Moment hierarchy for the transverse-field Ising ferromagnet on an eight-coordinated hexagonal net, J = (−1, −0.5), h = 2.5

Spins 1/2 with Pauli matrices X, Y, Z sit on an infinite eight-coordinated hexagonal net. Its 3D cell has three sites (A1 to A3), and A2(2,1,0) is A2 shifted by (2,1,0) cells. Each cell's twelve bonds form two symmetry classes:
class 1, J₁ = −1: A1–A2, A1–A2(2,1,0), A1–A3(0,0,1), A1–A3(1,−1,1), A2–A3, A2–A3(−1,−2,0) (making separate nets)
class 2, J₂ = −0.5: A1–A1(0,1,0), A1–A1(1,1,0), A2–A2(1,0,0), A2–A2(0,1,0), A3–A3(1,0,0), A3–A3(1,1,0) (making sheets)
H = Σ J ZᵢZⱼ − h Σ Xᵢ counts each bond once, with h = 2.5. Bound the ground-state energy per site, e.

Bounds and proved ranges are rounded outwards (lower ends down, upper ends up). Gaps and percentages come from the printed numbers.

Let z₁, z₂ be the means of ⟨ZZ⟩ over each class and x that of ⟨X⟩ over the sites. Then e = −2z₁ − z₂ − 2.5 x. Squares give a first bound. Products are symmetrized, so that anticommuting strings cancel, and a string outside H is bounded by ±1.
Call A1 site 0 and A2, A3(0,0,1), A2(2,1,0), A3(1,−1,1), A1(0,1,0), A1(0,−1,0), A1(1,1,0), A1(−1,−1,0) sites 1 to 8, with T₁ = Z₀Z₁+Z₀Z₂+Z₀Z₃+Z₀Z₄, T₂ = Z₀Z₅+Z₀Z₆+Z₀Z₇+Z₀Z₈ and T₃ = X₀. For V = −1.6 + 0.2 T₁ + 0.1 T₂ + T₃,
  0 ≤ V² = 2.56 − 0.64 T₁ − 0.32 T₂ − 3.2 T₃ + 0.04 T₁² + 0.04 T₁T₂ + 0.4 T₁T₃ + 0.01 T₂² + 0.2 T₂T₃ + T₃².
On average T₁ = 4z₁, T₂ = 4z₂, T₃ = x, T₁² ≤ 16, T₁T₂ ≤ 16, T₁T₃ = 0, T₂² ≤ 16, T₂T₃ = 0 and T₃² = 1, so −2.56 z₁ − 1.28 z₂ − 3.2 x ≥ −5.
Multiplying by 0.78125 gives e ≥ −3.9063.

Any state bounds e from above. These repeat a unit along the given cell vectors, perhaps with commuting or disjoint gates on top, so that interval arithmetic can evaluate them on the infinite lattice.
optimized unit | repeated by | e ≤
three unentangled spins | (1,0,0) (0,1,0) (0,0,1) | −3.5208
three spins with 12 commuting gates exp(−iθSᶻSᶻ), one a bond, in local axes | (1,0,0) (0,1,0) (0,0,1) | −3.5245
one 12-site cluster | (2,4,0) (1,0,0) (0,1,1) | −3.5225
one 12-site cluster joined by three 4-site gates | (1,2,1) (1,2,−1) (1,0,0) | −3.5236

The matrix ⟨P†Q⟩ over any list of operators is positive semidefinite in every state. A ground state averaged over symmetries keeps its energy, so entries can be equated under translations and 12 point operations, and many vanish or coincide by spin symmetries and time reversal. Optimizing over the remaining entries, or moments, is a semidefinite program, whose dual certificate is verified in interval arithmetic. The list is centred on A1, with 1 included, and reach is the sum of an operator's sites' distances from the centre, in bonds. For example, with A1, A2, A1(0,1,0), A3(0,0,1) as sites 0 to 3, the matrix's real part includes
P \ Q | Z₀ | Z₁ | Z₂ | Z₃ | iY₀
Z₀ | 1 | z₁ | z₂ | z₁ | x
Z₁ | z₁ | 1 | ⟨Z₁Z₂⟩ | ⟨Z₁Z₃⟩ | 0
Z₂ | z₂ | ⟨Z₁Z₂⟩ | 1 | ⟨Z₂Z₃⟩ | 0
Z₃ | z₁ | ⟨Z₁Z₃⟩ | ⟨Z₂Z₃⟩ | 1 | 0
iY₀ | x | 0 | 0 | 0 | 1

rung | operators added (how many) | moments | e ≥ | relative gap to −3.5245 | uncertified z₁, z₂, x | seconds
1 | X, Y, Z to reach 1 (27); H's own bond strings to reach 1 (8) | 48 | −3.5870 | 1.8% | 0.81, 0.80, 0.47 | <0.1
2 | X, Y, Z to reach 2 (147); H's own bond strings to reach 3 (64) | 602 | −3.5470 | 0.64% | 0.82, 0.81, 0.44 | 0.4
3 | other Pauli strings on bonds to reach 1 (64) | 1184 | −3.5307 | 0.18% | 0.82, 0.82, 0.43 | 1
4 | X, Y, Z to reach 3 (435); H's own bond strings to reach 5 (294) | 4239 | −3.5281 | 0.10% | 0.82, 0.82, 0.43 | 43

Starting from rung 3's −3.5307, each group of operators is either dropped or extended by one shell, and the extensions' gains were used to choose rung 4:
operators | e ≥ if dropped | next reach (how many) | moments | e ≥ if extended
X, Y, Z | −3.5526 | 3 (435) | 2444 | −3.5281
H's own bond strings | −3.5307 | 4 (98) | 1405 | −3.5306
other Pauli strings on bonds | −3.5470 | not run | – | –
Dropping X, Y, Z costs most, 0.0219 or 353% of that rung's gap. Of the extensions that were run, that of X, Y, Z gains most, 0.0026 or 42% of that rung's gap.

Rung 4 raises the −3.9063 worked out above to −3.5281, with a separate certificate that isn't printed. So −3.5281 ≤ e ≤ −3.5245, which is 0.0037 to 0.0073 below the unentangled state's −3.5208. Quantum Monte Carlo on 1200 sites at temperature 1/10 gives an uncertified −3.5253 ± 0.0011. Minimizing and maximizing a mean under rung 3 and e ≤ −3.5245 bounds it too.
symmetry-averaged mean | rung 4, uncertified | best trial state | proved range
z₁ | 0.821 | 0.823 | 0.779 to 0.857
z₂ | 0.819 | 0.821 | 0.775 to 0.856
x | 0.426 | 0.423 | 0.382 to 0.476
ZZ on A1–A1(1,0,0) (2 steps) | 0.818 | not run | 0.769 to 0.856
ZZ on A1–A2(1,0,0) (2 steps) | 0.818 | not run | 0.772 to 0.856
ZZ on A1–A2(1,−1,0) (3 steps) | 0.817 | not run | 0.767 to 0.857
ZZ on A1–A3(1,0,0) (3 steps) | 0.817 | not run | not run

At other values of h, rung 3 and a state with commuting gates, its repeating unit and angles chosen afresh for each row, give these bounds, beside the rung's uncertified means:
h | e ≥ | e ≤ | relative gap | z₁ | z₂ | x | ZZ on A1–A1(1,0,0)
1 | −3.0837 | −3.0834 | 0.0097% | 0.97 | 0.97 | 0.17 | 0.97
1.5 | −3.1893 | −3.1879 | 0.044% | 0.94 | 0.94 | 0.25 | 0.94
2 | −3.3382 | −3.3348 | 0.10% | 0.89 | 0.88 | 0.34 | 0.88
3 | −3.7677 | −3.7576 | 0.27% | 0.74 | 0.73 | 0.52 | 0.73
3.5 | −4.0499 | −4.0350 | 0.37% | 0.64 | 0.63 | 0.61 | 0.62
4.5 | −4.7525 | −4.7267 | 0.55% | 0.40 | 0.38 | 0.80 | 0.36